Weighted clusters for the spin-1/2 ring-exchange model on a modulated body-centred cubic lattice, J = (0.8, 0.8, 1, 0.2), K = 0.5

Spins 1/2 sit on an infinite body-centred cubic lattice with a periodic pattern of couplings. Its 3D cell has two sites (A1, A2), and A2(−1,0,−1) is A2 shifted by (−1,0,−1) cells. Each cell's eight bonds form four symmetry classes:
class 1, J₁ = 0.8: A1–A2, A1–A2(−1,0,−1) (making chains)
class 2, J₂ = 0.8: A1–A2(−1,1,0), A1–A2(0,1,−1) (making chains)
class 3, J₃ = 1: A1–A2(−1,0,0), A1–A2(0,0,−1) (making chains)
class 4, J₄ = 0.2: A1–A2(0,1,0), A1–A2(−1,1,−1) (making chains)
H = Σ J Sᵢ·Sⱼ + K Σ R counts each bond once, with K = 0.5 and ħ = 1. Each cell has a term R on the rings A1–A2(−1,1,0)–A1(0,0,1)–A2(0,1,0) and A1–A2(0,1,−1)–A1(1,0,0)–A2(0,1,0). It is the cyclic permutation of the four spins plus its inverse. Bound the ground-state energy per site, e.

Bounds are rounded outwards (lower ones down, upper ones up). Unless stated otherwise, gaps and percentages come from the printed numbers.

Let c₁, c₂, c₃, c₄ be the means of ⟨S·S⟩ over each class and r that of ⟨R⟩ over the rings. Then e = 0.8 c₁ + 0.8 c₂ + c₃ + 0.2 c₄ + 0.5 r. One bond has S·S = −3/4, 1/4 at total spin 0, 1, with levels −0.6, 0.2 in classes 1 and 2; −0.75, 0.25 in class 3; −0.15, 0.05 in class 4. R lies between −2 and 2. Term by term, e ≥ −2 × 0.6 − 0.75 − 0.15 − 1 = −3.1000.

Any state bounds e from above. These repeat a unit along the given cell vectors, perhaps with commuting or disjoint gates on top, so that interval arithmetic can evaluate them on the infinite lattice.
optimized unit | repeated by | e ≤
two unentangled spins | (1,0,0) (0,1,0) (0,0,1) | −0.7 + 10⁻⁶
one 16-site cluster | (2,1,0) (1,−1,1) (0,1,2) | −0.7934
one 16-site cluster joined by four 4-site gates | (2,1,0) (1,−1,1) (0,1,2) | −0.8308

For Anderson's cluster bound, spread one cell's total couplings, 1.6 for c₁, 1.6 for c₂, 2 for c₃, 0.4 for c₄ and 1 for r, over the matching terms in a cluster, to make an operator W. Averaged over its symmetry copies, ⟨W⟩ = 2e in the ground state, so e ≥ λ/2 for its lowest eigenvalue λ. The weights can be tuned, and other terms added with weights that cancel over equivalent places, since neither changes that average. These are six of 50 clusters tried with tuned weights, each the best trade-off of bound and simplicity in its size range, except V, picked as a weaker contrast:
I, a square with three of its 22 neighbours: A1, A2(−1,0,0), A1(0,−1,0), A2(0,0,−1), A2(−1,0,−1), A1(−1,−1,0), A1(0,−1,−1)
II, A1 with six of its eight neighbours and two further sites: A1, A2(−1,0,−1), A2(−1,0,0), A2(0,0,−1), A2(−1,1,−1), A2(−1,1,0), A2(0,1,−1), A1(−1,0,0), A1(0,0,−1)
III, A1 with six of its eight neighbours and four further sites: A1, A2(−1,0,0), A2(0,0,−1), A2(−1,1,0), A2(0,1,−1), A2(0,1,0), A2(−1,1,−1), A1(1,0,0), A1(−1,0,0), A1(0,0,1), A1(0,0,−1)
IV, A1 with its eight neighbours and four further sites: A1, A2(−1,0,0), A2(0,0,−1), A2(−1,1,0), A2(0,1,−1), A2, A2(−1,0,−1), A2(0,1,0), A2(−1,1,−1), A1(1,0,0), A1(−1,0,0), A1(0,0,1), A1(0,0,−1)
V, a square with eight of its 22 neighbours and one further site: A1, A2, A1(0,−1,0), A2(−1,0,−1), A2(−1,1,0), A2(0,1,−1), A1(0,1,0), A2(−1,0,0), A2(0,0,−1), A1(1,−1,0), A1(−1,−1,0), A1(0,−1,1), A1(0,−1,−1)
VI, A1 with its eight neighbours and seven further sites: A1, A2(−1,1,0), A2(0,1,−1), A1(0,1,0), A2(0,1,0), A2(−1,1,−1), A2(−1,0,0), A2(0,0,−1), A2, A2(−1,0,−1), A1(1,0,0), A1(−1,0,0), A1(0,0,1), A1(0,0,−1), A1(1,0,−1), A1(−1,0,1)

The table has certified lower bounds on e, with the number of free weights in brackets. The gap is from a row's best bound to the best trial state's energy, relative to 0.9558, that state's depth below the infinite-temperature energy 0.125.
cluster | sites | bonds by class | equal weights | tuned weights | added pair terms | added four-site terms | gap | seconds
I | 7 | 1+4+2+3 | −1.4818 | −1.4467 (2) | −1.4450 (4) | −1.4440 (12) | 64% | 0.1
II | 9 | 3+4+4+3 | −1.3909 | −1.3434 (4) | −1.2940 (10) | −1.2609 (44) | 45% | 0.5
III | 11 | 4+6+2+6 | −1.3442 | −1.2669 (2) | −1.2495 (6) | −1.2303 (22) | 42% | 0.9
IV | 13 | 6+6+6+6 | −1.2720 | −1.1361 (4) | −1.0553 (12) | not run | 23% | 1
V | 13 | 2+8+4+6 | −1.4090 | −1.2812 (4) | −1.2218 (11) | not run | 41% | 2
VI | 16 | 8+8+10+6 | −1.2902 | −1.1185 (8) | −1.0538 (23) | not run | 23% | 35
On VI, tuned weights close 37% of the gap from −1.2902 and added pair terms 14%.

Number the sites of VI from 1 to 16. Each row's terms share its weight evenly.
for | terms | equal weight | mean in a ground state of that W | tuned weight
c₁ | 1–9, 1–10 | 0.4 | −0.216 | 1.177
c₁ | 4–5, 4–6 | 0.4 | −0.275 | 0.323
c₁ | 7–12, 7–13, 8–11, 8–14 | 0.8 | −0.274 | 0.1
c₂ | 1–2, 1–3 | 0.4 | −0.153 | 1.508
c₂ | 2–16, 3–15 | 0.4 | −0.323 | 0.108
c₂ | 5–11, 5–13, 6–12, 6–14 | 0.8 | −0.322 | −0.016
c₃ | 1–7, 1–8 | 0.4 | −0.158 | 1.501
c₃ | 2–4, 3–4 | 0.4 | −0.263 | 0.327
c₃ | 7–16, 8–15 | 0.4 | −0.476 | −0.035
c₃ | 9–11, 9–13, 10–12, 10–14 | 0.8 | −0.332 | 0.207
c₄ | 1–5, 1–6 | 2/15 | −0.128 | 0.57
c₄ | 2–12, 2–13, 3–11, 3–14 | 4/15 | −0.221 | −0.17
r | 1–2–13–5, 1–3–11–5, 12–6–1–2, 14–6–1–3 | 1 | −1.017 | 1
Equal weights let c₃ be −0.476 on 7–16 but −0.158 on the equivalent 1–7. Tuning gives these two terms the weights −0.018 and 0.75, and both means become −0.255 in a mixture of the tuned W's lowest states. For total Sᶻ = 0, 1, 2, 3, 4, W's lowest levels are −2.2369, −2.2369, −2.2352, −2.2229, −2.1692, and no other sector goes below the least of them. With these rounded weights, interval Cholesky factorization proves W ≥ −2.2370, so e ≥ −1.1185.

That optimum still tells apart operators that the lattice makes equivalent. Added terms equalize the sets (a), (b) and (c) in turn, each the best of up to four tried, using eight of the 15 further free weights.
set | added terms | mean just before its turn | weight
(a) | S·S on 1–11, 1–12, 1–13, 1–14 | 0.125 | −0.495
(a) | S·S on 2–5, 2–6, 3–5, 3–6 | 0.094 | −0.152
(a) | S·S on 7–9, 7–10, 8–9, 8–10 | 0.243 | 0.709
(a) | S·S on 11–15, 12–16, 13–16, 14–15 | 0.126 | −0.062
(b) | S·S on 1–15, 1–16 | 0.176 | 0.035
(b) | S·S on 2–3 | 0.065 | −0.262
(b) | S·S on 7–8 | 0.243 | 0.226
(b) | S·S on 11–13, 12–14 | 0.084 | 0.001
(c) | S·S on 5–6 | 0.007 | −0.144
(c) | S·S on 9–10 | 0.242 | 0.139
(c) | S·S on 11–14, 12–13 | 0.002 | 0.005
The 13 earlier weights are now 1.606, −0.01, 0.004, 1.583, 0.037, −0.02, 1.955, 0.015, 0.005, 0.025, 0.738, −0.338, 1. With this rounding, W ≥ −2.1101, so e ≥ −1.0551, a gain of 0.0634. With unrounded weights, the three steps bring 53.3%, 27.4% and 19.3% of the gain. The table's −1.0538 comes from a separate certificate, with all 23 free weights tuned to seven decimals.

The best lower bound is the table's entry for VI with added pair terms, whose certificate isn't printed. So −1.0538 ≤ e ≤ −0.8308, which is 0.1308 to 0.3538 below the unentangled state's −0.7. Diagonalizing 20 sites with periods (2,0,−1) (1,0,2) (0,2,0) gives an uncertified −0.9816.
uncertified mean | optimum of cluster VI | best trial state | difference × coefficient in e
c₁ | −0.2220 | −0.2436 | −0.0173
c₂ | −0.2569 | −0.2707 | −0.0110
c₃ | −0.2519 | −0.3115 | −0.0596
c₄ | −0.1862 | −0.2122 | −0.0052
r | −0.7631 | −0.1312 | 0.3160
The last column adds up to 0.2229, which differs from cluster VI's gap of 0.2230 owing to rounding.

Retuning cluster IV, without added terms, at other values of K gives these bounds, beside some of its uncertified means:
K | e ≥ | r
−0.1 | −0.9109 | 0.17
0.1 | −0.9075 | −0.14
0.3 | −0.9709 | −0.57
0.7 | −1.3644 | −1.21
0.9 | −1.6139 | −1.28
1.3 | −2.1378 | −1.34
Used as a trial state at another K, the original ground state has energy e + (r)(K − 0.5), which can't be below that row's bound. Since e ≤ −0.8308, K = 1.3 gives r ≥ (−2.1378 + 0.8308)/0.8 ≥ −1.634 and K = −0.1 gives r ≤ (−0.9109 + 0.8308)/(−0.6) ≤ 0.134.